Two qubits with YY coupling, and one mode with anisotropic coupling

With Pauli matrices X, Y, Z and an untruncated oscillator a, in units of a's quantum,
H = Z₁ + Z₂ + 0.5Y₁Y₂ + a†a + [(0.4(X₁ + X₂) + 0.2i(Y₁ + Y₂))a† + h.c.].
Bound the ground energy E from below, by sums of squares and by constraints on the ground state's moments.

Bounds are rounded outwards (lower ones down, upper ones up). Gaps and percentages come from the printed numbers, unless stated otherwise.

H is real and commutes with Z₁Z₂(−1)^(a†a) and the relabelling (2 → 1, 1 → 2). A Ritz state with up to 8 quanta gives E ≤ −2.28765495, which is S ≈ 0.226 below the uncoupled level at −2.062. Dropping the square A†A with A = 0.4(X₁ + X₂) + 0.2i(Y₁ + Y₂) + a leaves −0.4 + 1.16(Z₁ + Z₂) − 0.32X₁X₂ + 0.42Y₁Y₂, so E ≥ −2.8352, a gap of 2.4 S.

Any other squares A†A may be dropped too, if what remains acts on the qubits alone. Letting A combine a, a† and qubit operators of the same symmetry gives −2.2969, closing 98% of that gap. Further terms in A, the best pair first, with the runners-up in brackets:
X₁X₂a and X₁X₂a†: −2.2889, 99.8% closed (in their place, the pair with Z₁Z₂a would reach about −2.2893 and that with Y₁Y₂a −2.2900).

Pruned and rounded, such a certificate is H = R + Σ Qᵢⱼvᵢ†vⱼ, with Q positive semidefinite and given by its lower triangle:
v = (X₁ + X₂, i(Y₁ + Y₂), X₁Z₂ + Z₁X₂, a, a†, X₁X₂a),
Q = [0.411; −0.398, 0.422; 0.102, −0.103, 0.033; 0.077, −0.029, −0.033, 0.422; 0.247, −0.258, 0.066, 0, 0.161; 0.076, 0.033, 0.029, 0, 0, 0.417].
Expanding reproduces H's terms with oscillators, here up to adjoints and relabelling:
X₁a: 0.077 + 0.247 + 0.076 = 0.4
iY₁a: 0.029 − 0.258 + 0.029 = −0.2
a†a: 0.422 + 0.161 + 0.417 = 1
X₁Z₂a: −0.033 − 0.033 + 0.066 = 0
What remains is R = −1.893 − 0.41(X₁X₂ + Y₁Y₂) − 0.412Z₁Z₂, whose lowest eigenvalue gives E ≥ −2.305. This short version closes 97% of the first gap.

Allowing every A that is linear in the oscillator is the same as minimizing ⟨H⟩ over moments of degree 2 with all ⟨A†A⟩ ≥ 0, and gives −2.287676. An eigenstate also has ⟨[H, O]⟩ = 0, which that optimum violates. For example, with shares from unrounded bounds:
[H, X₁a] = −0.4 + 0.2Z₁ − 0.4X₁X₂ − 0.2iX₁Y₂ − X₁a + 2iY₁a − iZ₁Y₂a − 0.4(Z₁a² − Z₁a†a) has the mean 2.6e-4. Imposed alone, it closes under 1% of what is left.
[H, iY₁Z₂a] = 0.2Z₂ − 0.2iY₁X₂ + 0.4(Y₁Y₂ − Z₁Z₂) − X₂a + 2X₁Z₂a − iY₁Z₂a + 0.4i(Y₁X₂a² − Y₁X₂a†a) + 0.8(Y₁Y₂a² + Y₁Y₂a†a − Z₁Z₂a² − Z₁Z₂a†a) has the mean 2.6e-4. Imposed alone, it closes under 1% of what is left.
A ground state has ⟨O†[H, O]⟩ ≥ 0 as well, since O cannot lower its energy. One case limits the fourth moment:
O = a²: ⟨0.8(X₁a†²a + X₂a†²a) + 0.4i(Y₁a†²a + Y₂a†²a) + 2a†²a²⟩ ≤ 0.

In the table O runs over the products whose commutator fits the degree, and ⟨Oᵢ†[H, Oⱼ]⟩ is a positive matrix.
constraints | moments | lower bound | gap/S | time
degree 2: squares | 19 | −2.287676 | 9.3e-5 | 10 ms
and [H, O] | 19 | −2.287666 | 4.9e-5 | 20 ms
and O†[H, O] | 19 | −2.287666 | 4.9e-5 | 40 ms
degree 4: squares alone | 44 | −2.287676 | 9.3e-5 | 20 ms
and O†[H, O] for O = a² | 44 | −2.2876579 | 1.3e-5 | 20 ms
and [H, O] | 44 | −2.2876562 | 5.5e-6 | 20 ms
and O†[H, O] | 44 | −2.28765497* | 8.8e-8 | 40 ms
*Proved, but the solver was too inaccurate to tell whether these constraints give more.
Squares of degree 4 alone gain nothing, as their quartic terms cannot cancel. The solver's residuals are bounded with the ground state's ‖aᵏψ‖ ≤ 1.2ᵏ, which follows from taking those powers for O. Maximizing ⟨H⟩ under the last row's constraints gives E ≤ −2.2876549 with no trial state.

With ⟨H⟩ held below the Ritz bound, the sixth row encloses these moments of the equal mixture of ground states:
moment | first row's optimum (uncertified) | proved
⟨Z₁⟩ | −0.899 | [−0.8988, −0.8987]
⟨Y₁Y₂⟩ | −0.190 | [−0.1898, −0.1897]
⟨X₁a⟩ | −0.226 | [−0.2262, −0.2261]
⟨iY₁a⟩ | 0.142 | [0.1419, 0.1420]
⟨a²⟩ | 0.124 | [0.1241, 0.1242]
⟨a†a⟩ | 0.080 | [0.0801, 0.0802]